Temple's inequality for a three-term power-law potential in two dimensions

(a) A particle in two dimensions has H = −∇² + V with V = r³/2 − 2/r + 1/r² (ħ²/2m = 1). E₀ is its lowest energy. Enclose E₀ from the mean and variance of H in simple states, with a proved bound on the next level.
(b) As in (a), with V = r³/2 − 4/r + 1/r².
(c) As in (a), with V = r³/2 − 6/r + 1/r².

Bounds are rounded outwards (lower ones down, upper ones up), ρ is rounded down, and energy variances are rounded up. Gaps and percentages come from the rounded numbers as printed.

(a) The ground state has no node, so work among radial states. Here ∇²ψ = ψ″ + ψ′/r, with weight r.

Let E₁ be the next level in this sector. The isotonic potential V₀ = 25r²/16 + 9/(16r²) has levels eₙ = (5/4)(4n + 7/2). Since
  r²(V − V₀ + 105/32) = r⁵/2 − 25r⁴/16 + 105r²/32 − 2r + 7/16 = (r − 2)²[(625/1792)(r − 14/25)² + r³/2 + 3r²/56] + 9r⁴/256 ≥ 0
min–max gives E₁ ≥ 75/8 − 105/32 = 195/32.

If E₁ ≥ ρ, then (H − E₀)(H − ρ) ≥ 0, so a state of mean energy η < ρ and variance σ² gives Temple's bounds η − σ²/(ρ − η) ≤ E₀ ≤ η. Take ρ = 6.

For ψ = (1 + 2r + 3r²)φ with φ = r e^(−3r), (H − 2)ψ = (3r⁵/2 + r⁴ + r³/2 − 33r² + 35r − 9 + 1/r)φ. Averaging over the normalized φ², ⟨rⁿ⁺¹⟩/⟨rⁿ⟩ = (n + 4)/6, so ⟨1/r²⟩ = 6, ⟨1/r⟩ = 2, ⟨r⟩ = 2/3, ⟨r²⟩ = 5/9, ⟨r³⟩ = 5/9, ⟨r⁴⟩ = 35/54, ⟨r⁵⟩ = 70/81, ⟨r⁶⟩ = 35/27, ⟨r⁷⟩ = 175/81, ⟨r⁸⟩ = 1925/486, ⟨r⁹⟩ = 1925/243 and ⟨r¹⁰⟩ = 25025/1458. Then
  ‖ψ‖² = ⟨9r⁴ + 12r³ + 10r² + 4r + 1⟩ = 35/6 + 20/3 + 50/9 + 8/3 + 1 = 391/18
  (ψ, (H − 2)ψ) = ⟨9r⁷/2 + 6r⁶ + 5r⁵ − 97r⁴ + 79r³/2 + 10r² + 20r − 7 + 1/r⟩ = 175/18 + 70/9 + 350/81 − 3395/54 + 395/18 + 50/9 + 40/3 − 7 + 2 = −845/162
  ‖(H − 2)ψ‖² = ⟨9r¹⁰/4 + 3r⁹ + 5r⁸/2 − 98r⁷ + 157r⁶/4 + 10r⁵ + 1109r⁴ − 2317r³ + 1820r² − 696r + 151 − 18/r + 1/r²⟩ = 25025/648 + 1925/81 + 9625/972 − 17150/81 + 5495/108 + 700/81 + 38815/54 − 11585/9 + 9100/9 − 464 + 151 − 36 + 6 = 38423/1944
so η = 2 + (−845/162)/(391/18) = 6193/3519 and σ² = (38423/1944)/(391/18) − (845/3519)² < 0.853. Thus E₀ ≥ 6193/3519 − 0.853/(6 − 6193/3519) > 1.558.

So 1.558 ≤ E₀ ≤ 1.760, a gap of 8.6% of the zero-point energy (2.36). Numerically (uncertified) E₀ ≈ 1.6805. On the same scale the lower bound misses it by 5.2%, and the upper by 3.4%. By Eckart's inequality this state has a squared overlap of at least (ρ − η)/(ρ − E₀) ≥ (14921/3519)/(6 − 1.558) ≥ 0.954 with the true one.

(b) The isotonic potential V₀ = 16r²/9 + 1/(9r²) has levels eₙ = (4/3)(4n + 8/3). Since
  r²(V − V₀ + 5) = r⁵/2 − 16r⁴/9 + 5r² − 4r + 8/9 = (r − 13/6)²[(r − 1/2)²(r/2 + 263/432) + (121/432)(r − 7/22)²] + (1/8)(r − 1/2)² + 119r/7776 + 13/1296 ≥ 0
min–max gives E₁ ≥ 80/9 − 5 = 35/9.

Take ρ = 35/9.

For ψ = φ = r e^(−2r), (H + 4)ψ = (r³/2 + 2/r)φ. Averaging over the normalized φ², ⟨rⁿ⁺¹⟩/⟨rⁿ⟩ = (n + 4)/4, so ⟨1/r²⟩ = 8/3, ⟨1/r⟩ = 4/3, ⟨r²⟩ = 5/4, ⟨r³⟩ = 15/8 and ⟨r⁶⟩ = 945/64. Then
  (ψ, (H + 4)ψ) = ⟨r³/2 + 2/r⟩ = 15/16 + 8/3 = 173/48
  ‖(H + 4)ψ‖² = ⟨r⁶/4 + 2r² + 4/r²⟩ = 945/256 + 5/2 + 32/3 = 12947/768
so η = −4 + 173/48 = −19/48 and σ² = 12947/768 − (173/48)² = 557/144. Thus E₀ ≥ −19/48 − (557/144)/(35/9 + 19/48) > −1.30.

So −1.30 ≤ E₀ ≤ −0.39, a gap of 27% of the zero-point energy (3.33). Numerically (uncertified) E₀ ≈ −0.609. On the same scale the lower bound misses it by 21%, and the upper by 6.6%. By Eckart's inequality this state has a squared overlap of at least (ρ − η)/(ρ − E₀) ≥ (617/144)/(35/9 + 1.3) ≥ 0.82 with the true one.

(c) The Kratzer potential V₀ = 1/r² − 9/r has levels eₙ = −81/(2n + 3)². Since
  r(V − V₀ − 16/5) = r⁴/2 − 16r/5 + 3 = (r − 1)²(r²/2 + r + 3/10) + (6/5)(r − 3/2)² ≥ 0
min–max gives E₁ ≥ −81/25 + 16/5 = −1/25.

Take ρ = −1/8.

For ψ = (1 + 3r/2)φ with φ = r e^(−3r), (H + 3)ψ = (3r⁴/4 + r³/2 − 9r + 15/2 − 3/(2r))φ. Averaging over the normalized φ², ⟨rⁿ⁺¹⟩/⟨rⁿ⟩ = (n + 4)/6, so ⟨1/r²⟩ = 6, ⟨1/r⟩ = 2, ⟨r⟩ = 2/3, ⟨r²⟩ = 5/9, ⟨r³⟩ = 5/9, ⟨r⁴⟩ = 35/54, ⟨r⁵⟩ = 70/81, ⟨r⁶⟩ = 35/27, ⟨r⁷⟩ = 175/81 and ⟨r⁸⟩ = 1925/486. Then
  ‖ψ‖² = ⟨9r²/4 + 3r + 1⟩ = 5/4 + 2 + 1 = 17/4
  (ψ, (H + 3)ψ) = ⟨9r⁵/8 + 3r⁴/2 + r³/2 − 27r²/2 + 9r/4 + 21/4 − 3/(2r)⟩ = 35/36 + 35/36 + 5/18 − 15/2 + 3/2 + 21/4 − 3 = −55/36
  ‖(H + 3)ψ‖² = ⟨9r⁸/16 + 3r⁷/4 + r⁶/4 − 27r⁵/2 + 9r⁴/4 + 21r³/4 + 159r²/2 − 135r + 333/4 − 45/(2r) + 9/(4r²)⟩ = 1925/864 + 175/108 + 35/108 − 35/3 + 35/24 + 35/12 + 265/6 − 90 + 333/4 − 45 + 27/2 = 2417/864
so η = −3 + (−55/36)/(17/4) = −514/153 and σ² = (2417/864)/(17/4) − (55/153)² < 0.53. Thus E₀ ≥ −514/153 − 0.53/(−1/8 + 514/153) > −3.524.

So −3.524 ≤ E₀ ≤ −3.359, a gap of 2.9% of the zero-point energy (5.60). Numerically (uncertified) E₀ ≈ −3.3786. On the same scale the lower bound misses it by 2.6%, and the upper by 0.35%. By Eckart's inequality this state has a squared overlap of at least (ρ − η)/(ρ − E₀) ≥ (3959/1224)/(−1/8 + 3.524) ≥ 0.951 with the true one.